An electron in a layer with image forces and an electric field: Temple and Lehmann bounds

In effective atomic units, H = −½ d²/dz² + 0.25/z + 0.02z acts in the 1D continuum region 0 < z < 6, with ψ = 0 on both walls. The 1/z term is the repulsion from an image charge. The electric force is 0.02, towards the left wall. Enclose E, the lowest level.

Bounds, including intermediate ones, are rounded outwards (lower ones down, upper ones up). Gaps and percentages come from the printed numbers.

If E < ρ ≤ E₂, the second level, then (H − E)(H − ρ) ≥ 0. That gives Temple's E ≥ ⟨H⟩ − variance/(ρ − ⟨H⟩) whenever ⟨H⟩ < ρ. Since 0.25/z + 0.02z ≥ 0.141, and the second level without it is at least 0.5483, E₂ ≥ 0.6893. Rounding down, take ρ = 0.68.

Put z = 6x and write ψ = f(x). On 0 < x < 1,
  Hf = [−25x f″ + (75 + 216x²)f]/(1800x).
The measure is dx, and f needs f(0) = 0 and f(1) = 0. The first three basis functions are
  f₁ = x − x²,  Hf₁ = 5/72 − (1/24)x + (3/25)x² − (3/25)x³
  f₂ = x² − x³,  Hf₂ = −1/36 + (1/8)x − (1/24)x² + (3/25)x³ − (3/25)x⁴
  f₃ = x³ − x⁴,  Hf₃ = −(1/12)x + (5/24)x² − (1/24)x³ + (3/25)x⁴ − (3/25)x⁵
i, j | ⟨fᵢ, fⱼ⟩ | ⟨fᵢ, Hfⱼ⟩ | ⟨Hfᵢ, Hfⱼ⟩
1, 1 | 1/30 | 1091/108000 | 400727/113400000
1, 2 | 1/60 | 229/47250 | 41267/30240000
2, 2 | 1/105 | 493/151200 | 68407/45360000
1, 3 | 1/105 | 47/16800 | 11003/11340000
2, 3 | 1/168 | 19/8400 | 591919/453600000
3, 3 | 1/252 | 893/504000 | 141899/103950000

Alone, f₁ has ⟨H⟩ = 1091/3600 ≈ 0.30306 and variance 0.01417. Subtracting 0.01417/0.3769 ≈ 0.03760 gives E ≥ 0.2654.
The 2×2 secular equation 7560000ε² − 8257200ε + 1800103 = 0 has roots 0.30091 and 0.79133 (rounded up), so E ≤ 0.30091. Lehmann's vector, which maximizes the Temple bound, is near
  f = f₁ + f₂ = x − x³,
  Hf = 1/24 + (1/12)x + (47/600)x² − (3/25)x⁴,
with ⟨H⟩ = 581/1920 ≈ 0.30260 and variance 0.010427. Subtracting 0.010427/0.3774 ≈ 0.02763 gives E ≥ 0.2749.
The 3×3 secular equation ε³ − 2.75639ε² + 2.04386ε − 0.389582 ≈ 0 has roots 0.29626, 0.78507 and 1.6751 (rounded up), so E ≤ 0.29626. Lehmann's vector is near
  f = 4f₁ + 11f₂ − 9f₃ = 4x + 7x² − 20x³ + 9x⁴,
  Hf = −1/36 + (47/24)x − (139/75)x² + (243/200)x³ − (12/5)x⁴ + (27/25)x⁵,
with ⟨H⟩ ≈ 0.296292 and variance 8.846e-5. Subtracting 8.846e-5/0.3837 ≈ 0.000231 gives E ≥ 0.296061.

More polynomials close the gap, which is given relative to Δ = E₂ − E ≈ 0.439:
functions | Ritz upper | Temple with Ritz's vector | Lehmann lower | gap/Δ | seconds
1 | 0.304 | 0.265 | 0.265 | 0.089 | 0.001
2 | 0.301 | 0.273 | 0.275 | 0.059 | 0.002
3 | 0.29626 | 0.29583 | 0.29606 | 4.6e-4 | 0.003
4 | 0.29626 | 0.29583 | 0.29607 | 4.3e-4 | 0.004
6 | 0.29623323 | 0.29623242 | 0.29623290 | 7.5e-7 | 0.007
8 | 0.296233213368 | 0.296233213187 | 0.296233213305 | 1.4e-10 | 0.01

The lower bound that each floor gives, with three functions (the last is min Hψ/ψ for a polynomial with one node):
floor | ρ | Lehmann
potential's minimum | 0.6893 | 0.296073
local energy | 0.734 | 0.296095
At ρ = 0.68, raising the lower bound from 0.29606 to 0.296233213305 closes 87% of the 3-function gap.

The lowest level of H + gz is concave in g, with slope ⟨z⟩. Local-energy bounds put it above 0.2993514 at g = 0.001, above 0.2931099 at g = −0.001 and below 0.2962333 at g = 0. The two chords give 3.1181 ≤ ⟨z⟩ ≤ 3.1234.